Covering a molecule with small reduced density matrices: the valence electrons of CaC at 4.45 Å

CaC, with its nuclei 4.45 Å apart along z. We keep 6 electrons in 8 atom-centred combinations of ROHF/def2-SVP orbitals of the quintet, and freeze the other 20. They are 1 = s(C), 2 = s(Ca), 3 = sp(Ca→C), 4 = p(C→Ca), 5 = px(C), 6 = py(C), 7 = px(Ca), 8 = py(Ca).

H = Σ h_pq E_pq + ½ Σ (pq|rs)(E_pq E_rs − δ_qr E_ps), where E_pq = a_p†a_q + b_p†b_q, and a and b annihilate up and down electrons. Our bounds are for this finite model, defined by these rounded integrals, with h_pq = h_qp, (pq|rs) = (qp|rs) = (rs|pq) and all others zero. Repulsion integrals under 2 were replaced by their mean field. All energies are in millihartree.
h11 = −2468, h22 = −807, h33 = −967, h44 = −2083, h55 = −2114, h66 = −2114, h77 = −754, h88 = −754, h12 = 5, h13 = −56, h14 = −9, h23 = −122, h24 = −10, h34 = 45, h57 = −5, h68 = −5
(11|11) = 556, (11|22) = 103, (11|33) = 172, (11|44) = 518, (11|55) = 532, (11|66) = 532, (11|77) = 115, (11|88) = 115, (22|22) = 247, (22|33) = 201, (22|44) = 105, (22|55) = 100, (22|66) = 100, (22|77) = 224, (22|88) = 224, (33|33) = 266, (33|44) = 173, (33|55) = 165, (33|66) = 165, (33|77) = 209, (33|88) = 209, (44|44) = 528, (44|55) = 485, (44|66) = 485, (44|77) = 117, (44|88) = 117, (55|55) = 551, (55|66) = 495, (55|77) = 113, (55|88) = 112, (66|66) = 551, (66|77) = 112, (66|88) = 113, (77|77) = 243, (77|88) = 213, (88|88) = 243
(13|13) = 3, (14|14) = 104, (15|15) = 110, (16|16) = 110, (23|23) = 33, (27|27) = 48, (28|28) = 48, (34|34) = 8, (37|37) = 16, (38|38) = 16, (45|45) = 27, (46|46) = 27, (56|56) = 28, (78|78) = 15
(11|12) = −2, (11|13) = 4, (11|14) = 17, (11|23) = 23, (11|24) = 2, (11|34) = −25, (22|13) = −7, (22|14) = 10, (22|23) = −24, (22|57) = −2, (22|68) = −2, (33|12) = −2, (33|13) = −4, (33|14) = 24, (33|23) = 28, (33|34) = 13, (44|12) = −2, (44|13) = 7, (44|14) = −8, (44|23) = 23, (44|24) = 2, (44|34) = −26, (55|12) = −2, (55|13) = 6, (55|23) = 22, (55|24) = 2, (55|34) = −23, (66|12) = −2, (66|13) = 6, (66|23) = 22, (66|24) = 2, (66|34) = −23, (77|13) = −6, (77|14) = 12, (77|23) = 2, (77|24) = −3, (77|34) = 3, (88|13) = −6, (88|14) = 12, (88|23) = 2, (88|24) = −3, (88|34) = 3
(12|23) = −2, (13|14) = −8, (14|23) = 4, (14|34) = 8, (15|27) = 3, (15|35) = 3, (15|37) = 3, (15|45) = −6, (16|28) = 3, (16|36) = 3, (16|38) = 3, (16|46) = −6, (23|24) = −2, (23|34) = 6, (27|35) = 2, (27|37) = 8, (27|47) = −4, (28|36) = 2, (28|38) = 8, (28|48) = −4, (35|45) = −2, (36|46) = −2

We want to raise a lower bound on the energy E of the lowest quintet by treating small clusters of orbitals exactly. Which clusters should they be, and how much does it matter that they agree where they overlap? The variational 2-RDM (two-electron reduced density matrix) lower bound, or bootstrap, is a semidefinite program. Its unknowns are the one- and two-body moments (expectation values), and it minimizes ⟨H⟩ under conditions that the true state meets. The moments that it finds, the minimizer, need not be those of any state. They can be taken real, and averaged over spin rotations and the changes of orbitals' signs that leave H unchanged. For an open shell, averaging over rotations makes the program smaller but the bound weaker. We start with the sum rules ⟨N⟩ = 6, ⟨E_pq N⟩ = 6⟨E_pq⟩ and ⟨S²⟩ = 6, and with ⟨O†O⟩ ≥ 0 for every O that removes two electrons (the P condition), adds two (Q) or moves one (G). At each step we try several further conditions, and keep the cheapest that gains at least two thirds as much as the best.

For orbital 1, say, α1 = a1†a1, β1 = b1†b1, α1′ = 1 − α1, n1 = E11, m1 = 2 − n1, q1 = n1 − 1, S1 is its spin, and s1 and d1 project on single and double occupation. A configuration lists the number of electrons in each orbital. The upper bound comes from a truncated configuration-interaction (CI) trial state, here CI in the configurations 21101100, 21011100, 11111100, 21010110, 21011001, 12011100, 01121100 and 11201100, at −6827.903. Its main configurations, with their weights rounded down, are 21101100 49.8%, 21011100 42.8%, 11111100 4.8%, 01121100 0.90%, 12011100 0.53%, 21010110 0.38%. We build several such states with the help of full CI, which is affordable here, and pick one with a small error. Full CI also guides the search, by showing how much is left to gain. Numbers are computed in floating point unless they are called proved. Proved bounds are rounded outwards. Unproved energies and gains can be off by 1 in their last digit, as we round them so that they add up. Working uses the printed numbers, an expectation value given without working uses the unrounded moments, and a 0 may be a small number rounded.

Step 1. P, Q and G give −6856.709, which leaves a gap of 28.806. We show a few of the moments, rounded, in units of 10⁻³. We mostly pick ones that differ a lot from the trial state's, or that a test below depends on.
moment | meaning | trial state | minimizer
q3 | excess electrons in sp(Ca→C) | −439 | −822
s3 | sp(Ca→C) singly occupied | 555 | 152
q2q3 | excess electrons in s(Ca) times excess electrons in sp(Ca→C) | −5 | −171
q3n7 | excess electrons in sp(Ca→C) times electrons in px(Ca) | −4 | −168
S2·S3 | spin correlation of s(Ca) and sp(Ca→C) | 127 | −17
E32 | an electron from s(Ca) to sp(Ca→C) | 11 | 208
E51² | a pair from s(C) to px(C) | 0 | −113
Against the trial state, the minimizer changes the terms of H that move no electrons by −5.54. Among the others, it saves most on moving an electron from s(Ca) to sp(Ca→C) (−16.10), then a pair from s(C) to px(C) (−12.39), then a pair from s(C) to py(C) (−12.39).

Erdahl's T1 condition is ⟨O†O + OO†⟩ ≥ 0 for any sum O of products of three annihilators. The three-body terms cancel. T2 is like T1, but for products of a creator followed by two annihilators. The negative eigenvalues of the whole T1 matrix, over spin orbitals, add up to −537 in those units, with most weight on products of the orbitals 178 (12%), 145 (10%), 146 (10%) and 156 (9%). Those of T2 add up to −2124, led by 1†22 (6%), 2†15 (5%), 2†16 (5%) and 2†14 (5%).

To find the numbered tests, we scan thousands of simple inequalities at the minimizer, and pick a few that it breaks, favouring short ones with a large estimated gain.

(1) An odd number of electrons in sp(Ca→C), px(Ca) and py(Ca) leaves a net spin. With Y = 2 q2 + q3 + n7 + n8 and T = S3 − S7 − S8, Y + 2Tz is odd, so its square is at least 1, and averaging over rotations gives 3Y² + 4T² ≥ 3.
⟨Y²⟩ = ⟨5 + n7 + n8 − 4 s2 − s3 + 2 d7 + 2 d8 + 4 q2q3 + 4 q2n7 + 4 q2n8 + 2 q3n7 + 2 q3n8 + 2 n7n8⟩ = 5000 + 176 + 176 − 4(787) − 152 + 2(11) + 2(11) + 4(−171) + 4(−65) + 4(−65) + 2(−168) + 2(−168) + 2(0) = 220
⟨T²⟩ = ⟨¾ s3 + ¾ s7 + ¾ s8 − 2 S3·S7 − 2 S3·S8 + 2 S7·S8⟩ = ¾(152) + ¾(154) + ¾(154) − 2(2) − 2(2) + 2(0) = 337
⟨3Y² + 4T² − 3⟩ = 3(220) + 4(337) − 3000 = −992, which is impossible. The trial state gives 0.

(2) X = −q2 − q3 − n7 − n8, or 2 less the electrons in s(Ca), sp(Ca→C), px(Ca) and py(Ca), takes integer values, so X² ≥ X.
⟨X⟩ = ⟨−q2 − q3 − n7 − n8⟩ = −129 − (−822) − 176 − 176 = 341
⟨X²⟩ = ⟨2 + n7 + n8 − s2 − s3 + 2 d7 + 2 d8 + 2 q2q3 + 2 q2n7 + 2 q2n8 + 2 q3n7 + 2 q3n8 + 2 n7n8⟩ = 2000 + 176 + 176 − 787 − 152 + 2(11) + 2(11) + 2(−171) + 2(−65) + 2(−65) + 2(−168) + 2(−168) + 2(0) = 183
⟨½X(X − 1)⟩ = ½(183) − ½(341) = −79, which is impossible. The trial state gives 2.9.

We can ask that a few orbitals have a positive reduced density matrix, with only the electron numbers and spins that the other orbitals can complete. Its higher moments are new unknowns, shared with any other condition on those orbitals.
A condition's cost is its number of Lagrange multipliers: one for an equation or inequality, and r(r + 1)/2 for each spin block with r rows, which makes 6304 for P, Q and G. Its least eigenvalue is that of its matrix at the current minimizer, in the moments' units, with a row for each distinct product of operators. Its gain is the rise in the bound when we add it and solve again. A density matrix has a row for each allowed state. Higher moments are chosen to make the least eigenvalue as large as possible, even where kept conditions share them.
We rank the small sets of orbitals by an estimate of their gain, and try the leading ones and a few others. Once we have kept two sets of four orbitals, we rank only sets of three, and try a set of four only if a test points to it or it was a runner-up in the last step.
condition | cost | least eigenvalue | gain
density matrix of {1,2,4} | 77 | −15 | 8.547
density matrix of {1,2,5} | 77 | −15 | 7.935
density matrix of {1,2,6} | 77 | −15 | 7.935
density matrix of {2,4,8} | 77 | −1.7 | 0.296
density matrix of {1,2,3,4} | 437 | −6.3 | 16.202
density matrix of {1,2,4,5} | 437 | −4.8 | 14.477
density matrix of {2,3,7,8} | 437 | −1.3 | 11.175
We keep the density matrix of {1,2,3,4}, and the gap falls to 12.604.

T2′ extends T2 by letting each of its two squares add its own single annihilators, on any of the same orbitals, to O. Braces limit O to some orbitals. Doublet or quartet limits O to that spin. An independent density matrix keeps its higher moments to itself, which matters only if it has two or more orbitals in common with another. Three-positivity is ⟨O†O⟩ ≥ 0 for every O with terms of degree one and three, with the three-body moments as new unknowns.
How much of that density matrix was needed? Each of these follows from it, and is tried in its place.
condition | cost | least eigenvalue | gain | part of its gain
T1 on {1,2,3,4} | 220 | −20 | 0.913 | 6%
quartet T2 on {1,2,3,4} | 300 | 4.8 | 0.000 | 0%
density matrices of {1,2,3}, {1,2,4}, {1,3,4} and {2,3,4} | 308 | −19 | 14.359 | 89%
independent density matrices of {1,2,3}, {1,2,4}, {1,3,4} and {2,3,4} | 308 | – | 13.252 | 82%
T2′ on {1,2,3,4} | 2928 | −66 | 6.000 | 37%
T1 on {1,2,3,4} plus T2′ on {1,2,3,4} | 3148 | – | 8.234 | 51%
three-positivity on {1,2,3,4} | 5732 | −36 | 10.754 | 66%

Step 2. The unit is now 10⁻⁴.
moment | meaning | trial state | minimizer
n7 | electrons in px(Ca) | 38 | 1031
n8 | electrons in py(Ca) | 38 | 1031
q2n7 | excess electrons in s(Ca) times electrons in px(Ca) | 0 | −348
S1·S5 | spin correlation of s(C) and px(C) | 69 | 294
E32 | an electron from s(Ca) to sp(Ca→C) | 112 | 747

(3) The spin of px(C) can couple to s(C) only while that holds one electron, and S1·S5 is −¾ in a singlet and ¼ in a triplet. So S1·S5 ≤ ¼ s1.
⟨¼ s1 − S1·S5⟩ = ¼(839) − 294 ≈ −84, which is impossible. The trial state gives 72.

(4) X = q2 + n7 + n8, the electrons in s(Ca), px(Ca) and py(Ca) less 1, takes integer values, so X² ≥ X.
⟨X⟩ = ⟨q2 + n7 + n8⟩ = −166 + 1031 + 1031 = 1896
⟨X²⟩ = ⟨1 + n7 + n8 − s2 + 2 d7 + 2 d8 + 2 q2n7 + 2 q2n8 + 2 n7n8⟩ = 10000 + 1031 + 1031 − 9303 + 2(21) + 2(21) + 2(−348) + 2(−348) + 2(1) = 1453
⟨½X(X − 1)⟩ = ½(1453) − ½(1896) = −221.5, which is impossible. The trial state gives 0.

condition | cost | least eigenvalue | gain if independent | gain
density matrix of {1,5} | 14 | −42 | – | 0.692
density matrix of {1,3,5} | 77 | −16 | 1.365 | 1.500
density matrix of {1,3,6} | 77 | −16 | 1.365 | 1.500
density matrix of {1,4,6} | 77 | −23 | 2.772 | 2.781
density matrix of {2,7,8} | 77 | −4.6 | – | 1.152
density matrix of {1,2,4,5} | 437 | −7.6 | 2.985 | 3.077
density matrix of {1,3,5,6} | 437 | −5.7 | 3.263 | 3.347
density matrix of {1,3,6,8} | 437 | −5.9 | 1.638 | 1.752
We keep the density matrix of {1,4,6}, and the gap falls to 9.823.

Step 3.
moment | meaning | trial state | minimizer
n7 | electrons in px(Ca) | 38 | 1103
q5 | excess electrons in px(C) | −38 | −937
s5 | px(C) singly occupied | 9962 | 9050
S4·S5 | spin correlation of p(C→Ca) and px(C) | 1186 | 1391
E32 | an electron from s(Ca) to sp(Ca→C) | 112 | 774

The negative eigenvalues of T1 add up to −995, led by 145 (22%), 156 (14%), 125 (10%) and 155 (10%). Those of T2 add up to −6475, led by 3†55 (4%), 1†15 (3%), 5†23 (3%) and 3†56 (3%).

(5) This tests the spins and occupations of s(C), p(C→Ca) and px(C) with the T1 operators u = a1a4b5, v = a1b4a5 and w = a4b4a5, writing (u,v) for ⟨u†v + vu†⟩.
(u,u) = ⟨α1α4β5 + α1′α4′β5′⟩ = ⟨¼ + ¼ q4 + ¼ q5 − ¼ m1q4 − ¼ m1q5 + ¼ q4q5 + ⅓ S1·S4 − ⅓ S1·S5 − ⅓ S4·S5⟩ = 2500 + ¼(−3169) + ¼(−937) − ¼(252) − ¼(70) + ¼(−277) + ⅓(66) − ⅓(268) − ⅓(1391) ≈ 793
(v,v) = ⟨α1β4α5 + α1′β4′α5′⟩ = ⟨¼ + ¼ q4 + ¼ q5 − ¼ m1q4 − ¼ m1q5 + ¼ q4q5 − ⅓ S1·S4 + ⅓ S1·S5 − ⅓ S4·S5⟩ = 2500 + ¼(−3169) + ¼(−937) − ¼(252) − ¼(70) + ¼(−277) − ⅓(66) + ⅓(268) − ⅓(1391) ≈ 927
(w,w) = ⟨α4β4α5 + α4′β4′α5′⟩ = ⟨½ − ½ s4 + ½ q4q5⟩ = 5000 − ½(6555) + ½(−277) = 1584
(u,v) = ⟨−a4†b5†b4a5⟩ = ⟨⅔ S4·S5⟩ = ⅔(1391) ≈ 927
(u,w) = ⟨a5†b4†b5a1⟩ = ⟨⅙ E41 + ⅙ E41q5 + ⅓ E51E45⟩ = ⅙(−886) + ⅙(17) + ⅓(451) = 5.5
(v,w) = ⟨−a4†a1 + a4†a1β4 + a4†a1α5⟩ = ⟨−⅓ E41 + ½ E41n4 + ⅙ E41q5 − ⅙ E51E45⟩ = −⅓(−886) + ½(89) + ⅙(17) − ⅙(451) = 267.5
For O = 7u − 7v + w, (O,O) = 49(793) + 49(927) + 1584 − 98(927) + 14(5.5) − 14(267.5) = −8650, which is impossible. The trial state gives 1819.

condition | cost | least eigenvalue | gain if independent | gain
density matrix of {1,3,5} | 77 | −13 | 0.898 | 1.006
density matrix of {1,3,8} | 77 | −0.09 | 0.000 | 0.000
density matrix of {1,4,5} | 77 | −19 | 2.664 | 2.720
density matrix of {3,4,5} | 77 | −14 | 0.270 | 0.351
density matrix of {3,5,6} | 77 | −8.6 | – | 0.304
density matrix of {1,2,4,5} | 437 | −7.1 | 2.808 | 2.928
density matrix of {1,3,4,5} | 437 | −8.5 | 3.171 | 3.255
density matrix of {1,3,5,6} | 437 | −4.2 | 1.963 | 1.997
We keep the density matrix of {1,4,5}, and the gap falls to 7.103.

Step 4.
moment | meaning | trial state | minimizer
n7 | electrons in px(Ca) | 38 | 1118
n8 | electrons in py(Ca) | 38 | 1118
q5 | excess electrons in px(C) | −38 | −886
q6 | excess electrons in py(C) | −38 | −886
E31 | an electron from s(C) to sp(Ca→C) | 2323 | 2780
Against the trial state, the minimizer changes the terms of H that move no electrons by −3.23. Among the others, it saves most on moving an electron from s(C) to sp(Ca→C) (−4.48), then an electron from s(Ca) to sp(Ca→C) (−4.42), then a pair from s(C) to px(C) (−3.88).

(6) X = −q5 − q6, or 2 less the electrons in px(C) and py(C), takes integer values, so X² ≥ X.
⟨X⟩ = ⟨−q5 − q6⟩ = −(−886) − (−886) = 1772
⟨X²⟩ = ⟨2 − s5 − s6 + 2 q5q6⟩ = 20000 − 9010 − 9010 + 2(−312) = 1356
⟨½X(X − 1)⟩ = ½(1356) − ½(1772) = −208, which is impossible. The trial state gives 0.

condition | cost | least eigenvalue | gain if independent | gain
density matrix of {5,6} | 14 | −42 | – | 0.682
density matrix of {1,2,5} | 77 | −5.6 | 0.053 | 0.066
density matrix of {2,5,8} | 77 | −12 | – | 0.094
density matrix of {2,6,7} | 77 | −12 | – | 0.094
density matrix of {1,2,3,5} | 437 | −3.2 | 0.289 | 0.590
density matrix of {1,2,3,6} | 437 | −3.2 | 0.289 | 0.590
density matrix of {1,2,4,5} | 437 | −2.2 | 0.098 | 0.208
density matrix of {1,3,4,5} | 437 | −2.5 | 0.451 | 0.535
The last addition has cut the gain of the density matrix of {1,2,4,5} from 2.928 to 0.208. We keep the density matrix of {5,6}, and the gap falls to 6.421.

Step 5.
moment | meaning | trial state | minimizer
n7 | electrons in px(Ca) | 38 | 886
n8 | electrons in py(Ca) | 38 | 886
q5 | excess electrons in px(C) | −38 | −677
q6 | excess electrons in py(C) | −38 | −677
E32 | an electron from s(Ca) to sp(Ca→C) | 112 | 713

The negative eigenvalues of T1 add up to −684, led by 156 (27%), 125 (15%), 126 (15%) and 135 (6%). Those of T2 add up to −3866, led by 2†15 (4%), 2†16 (4%), 5†23 (3%) and 6†23 (3%).

(7) This tests the spins and occupations of s(C), px(C) and py(C) with the T1 operators u = a1a5b6 and v = a1b5a6.
(u,u) = ⟨α1α5β6 + α1′α5′β6′⟩ = ⟨¼ + ¼ q5 + ¼ q6 − ¼ m1q5 − ¼ m1q6 + ¼ q5q6 + ⅓ S1·S5 − ⅓ S1·S6 − ⅓ S5·S6⟩ = 1333
(v,v) = ⟨α1β5α6 + α1′β5′α6′⟩ = ⟨¼ + ¼ q5 + ¼ q6 − ¼ m1q5 − ¼ m1q6 + ¼ q5q6 − ⅓ S1·S5 + ⅓ S1·S6 − ⅓ S5·S6⟩ = 1333
(u,v) = ⟨−a5†b6†b5a6⟩ = ⟨⅔ S5·S6⟩ = 1409
For O = u − v, (O,O) = 1333 + 1333 − 2(1409) = −152, which is impossible. The trial state gives 0.

condition | cost | least eigenvalue | gain if independent | gain
density matrix of {1,4,8} | 77 | −0.12 | 0.000 | 0.000
density matrix of {1,5,6} | 77 | −8.0 | 1.233 | 1.311
density matrix of {2,5,8} | 77 | −12 | – | 0.194
density matrix of {2,6,7} | 77 | −12 | – | 0.194
density matrix of {3,5,6} | 77 | −1.4 | 0.022 | 0.022
density matrix of {1,2,3,5} | 437 | −4.4 | 0.531 | 0.768
density matrix of {1,2,3,6} | 437 | −4.4 | 0.531 | 0.768
The last addition has raised the gain of the density matrix of {2,5,8} from 0.094 to 0.194. We keep the density matrix of {1,5,6}, and the gap falls to 5.110.

These five additions cost 682. Leaving out each addition in turn would lose 3.918, 3.982, 3.982, 0.000 and 1.311. So the density matrix of {5,6} could now be dropped. For comparison, P, Q and G would leave 18.742 with all of T1 at a cost of 15792, or 15.994 with all of T2′ at a cost of 164856.

For the member of the multiplet with Sz = S, which S₊ annihilates, instead of the average over rotations, P, Q and G alone would cost 18200 and leave an energy gap of 1.389.

For the conditions that we kept, the Lagrange multipliers write H as a constant plus terms with nonnegative expectation values (a sum-of-squares certificate, too long to print). Rounding them and the trial state, checking in exact arithmetic and rounding the result outwards proves −6833.014 ≤ E ≤ −6827.903.
Evaluating the certificate in the trial state shows where the remaining gap is, rounded so as to add up: 0.387 in P, 0.223 in Q, 3.340 in G, 0.883 in the density matrix of {1,2,3,4}, 0.131 in the density matrix of {1,4,6}, 0.131 in the density matrix of {1,4,5} and 0.015 in the density matrix of {1,5,6}. The other condition has under 0.001. Full CI gives −6829.266, so 1.363 of the gap is the trial state's own error.